A four-state model of the spin population of Cl in sextet CrCl, bounded by hand

CrCl has a bond of 2.21 Å, with z pointing from Cr to Cl. Take the Coulomb Hamiltonian Ĥ of 13 electrons (28 more are frozen) in 10 orbitals: 9σ² 10σ² 4π⁴ 11σ¹ 5π² 1δ² of Hartree–Fock (ROHF) in def2-TZVP, and the virtual combination closest to the MINAO space. A is the spin population of Cl, n↑ − n↓ on that atom for the largest S_z. Atomic orbitals are the valence MINAO functions, projected on the active orbitals and Löwdin-orthogonalized.

Keep only the ROHF determinant Φ and the normalized parts 10σ → 12σ of ĤΦ, 4π → 5π of AΦ and 10σ 11σ → 12σ² of ĤΦ. In that order, rounding defines a finite model. With rows separated by semicolons, the energy above Φ's, in 0.01 Eh, is
H = [0, 3, 0, 2; 3, 40, 0, 9; 0, 0, 56, 0; 2, 9, 0, 47],
and A = 0.026 + 0.01B, with
B = [0, 29, 16, 0; 29, 41, 0, 0; 16, 0, 98, 0; 0, 0, 0, 92].
Enclose ⟨B⟩ in the lowest eigenvector ψ of H, whose eigenvalue is E₀. Bounds are rounded outwards.

The bounds on s² and 2sΔ, and the second proof's energy U, are rounded up before they are used. Widths and the percentage come from the printed numbers.

Without its first row and column, H has Gershgorin discs that start at 40 − 9 = 31, 56 and 47 − 9 = 38. By interlacing, its second eigenvalue is at least β = 31. The discs of B give −45 ≤ B ≤ 114. A trial vector with mean energy U and variance σ² is within an angle of ψ whose sine s obeys s² ≤ σ²/(σ² + (β − U)²). If B has mean b and variance Δ² in it, splitting ψ along and across it gives b − 2sΔ − s²(b + 45) ≤ ⟨B⟩ ≤ b + 2sΔ + s²(114 − b).

Φ itself has U = b = 0, σ² = 3² + 2² = 13 and Δ² = 29² + 16² = 1097. So s² ≤ 13/(13 + 31²) ≈ 0.0134, 2sΔ ≤ 7.67, and ⟨B⟩ lies in [−9, 10].

First-order perturbation theory gives (1, −3/40, 0/56, −2/47), and 20 times that rounds to v = (20, −2, 0, −1). Then v·v = 405, Hv = (−8, −29, 0, −25) and Bv = (−58, 498, 320, −92), so U = −77/405 ≈ −0.19012, σ² = 1530/405 − U² ≈ 3.7416, b = −2064/405 ≈ −5.096 and Δ² = 362232/405 − b² ≈ 868.4. So s² ≤ 3.7416/(3.7416 + 31.19²) ≈ 0.00384, 2sΔ ≤ 3.66, and ⟨B⟩ lies in [−9.0, −0.9].

Correcting each entry but the first by its residual over H_ii − U gives (20, −2 + 29.4/40.2, 0/56.2, −1 + 25.2/47.2), and 5 times that rounds to v = (100, −6, 0, −2). Then v·v = 10040, Hv = (−22, 42, 0, 52) and Bv = (−174, 2654, 1600, −184), so U = −2556/10040 ≈ −0.254582, σ² = 4952/10040 − U² ≈ 0.42842, b = −32956/10040 ≈ −3.282 and Δ² = 9667848/10040 − b² ≈ 952.2. So s² ≤ 0.42842/(0.42842 + 31.255²) ≈ 0.000439, 2sΔ ≤ 1.30, and ⟨B⟩ lies in [−4.7, −1.9].

A second proof needs no gap. If H + λB − L is positive, its mean in ψ gives λ⟨B⟩ ≥ L − E₀ ≥ L − U, with U = −0.2545 from the last v. Each L is just under the lowest eigenvalue of H + λB, found numerically, at the best of 12 round λ of each sign. For λ = 0.02 and L = −0.3446 that matrix is [0.3446, 3.58, 0.32, 2; 3.58, 41.1646, 0, 9; 0.32, 0, 58.3046, 0; 2, 9, 0, 49.1846]. Eliminating from the last row up, exactly but shown rounded, leaves [0.26327, 3.21403, 0.32; 3.21403, 39.51774, 0; 0.32, 0, 58.3046], then [0.26152, 3.21403; 3.21403, 39.51774], and finally 0.26152 − 3.21403²/39.51774 ≈ 0.0001. All pivots are positive, so ⟨B⟩ ≥ (−0.3446 + 0.2545)/0.02 = −4.505.

For λ = −0.02 and L = −0.199 that matrix is [0.199, 2.42, −0.32, 2; 2.42, 39.379, 0, 9; −0.32, 0, 54.239, 0; 2, 9, 0, 45.359]. Eliminating from the last row up, exactly but shown rounded, leaves [0.11081, 2.02317, −0.32; 2.02317, 37.59325, 0; −0.32, 0, 54.239], then [0.10893, 2.02317; 2.02317, 37.59325], and finally 0.10893 − 2.02317²/37.59325 ≈ 5×10⁻⁵. All pivots are positive, so ⟨B⟩ ≤ (−0.199 + 0.2545)/(−0.02) = −2.775.

The second proof's interval is 1.6 times narrower than the first proof's best. Together they put ⟨B⟩ in [−4.505, −2.775], and this model's ⟨A⟩ in [−0.01905, −0.00175]. Diagonalization (uncertified) gives E₀ = −0.2626, a second eigenvalue of 33.9 against β = 31, and ⟨B⟩ = −3.652, of whose size the width is 47%. With all ⁶A₁ states of these orbitals, ⟨A⟩ would be −0.027; the bounds cover neither the truncation nor the rounding.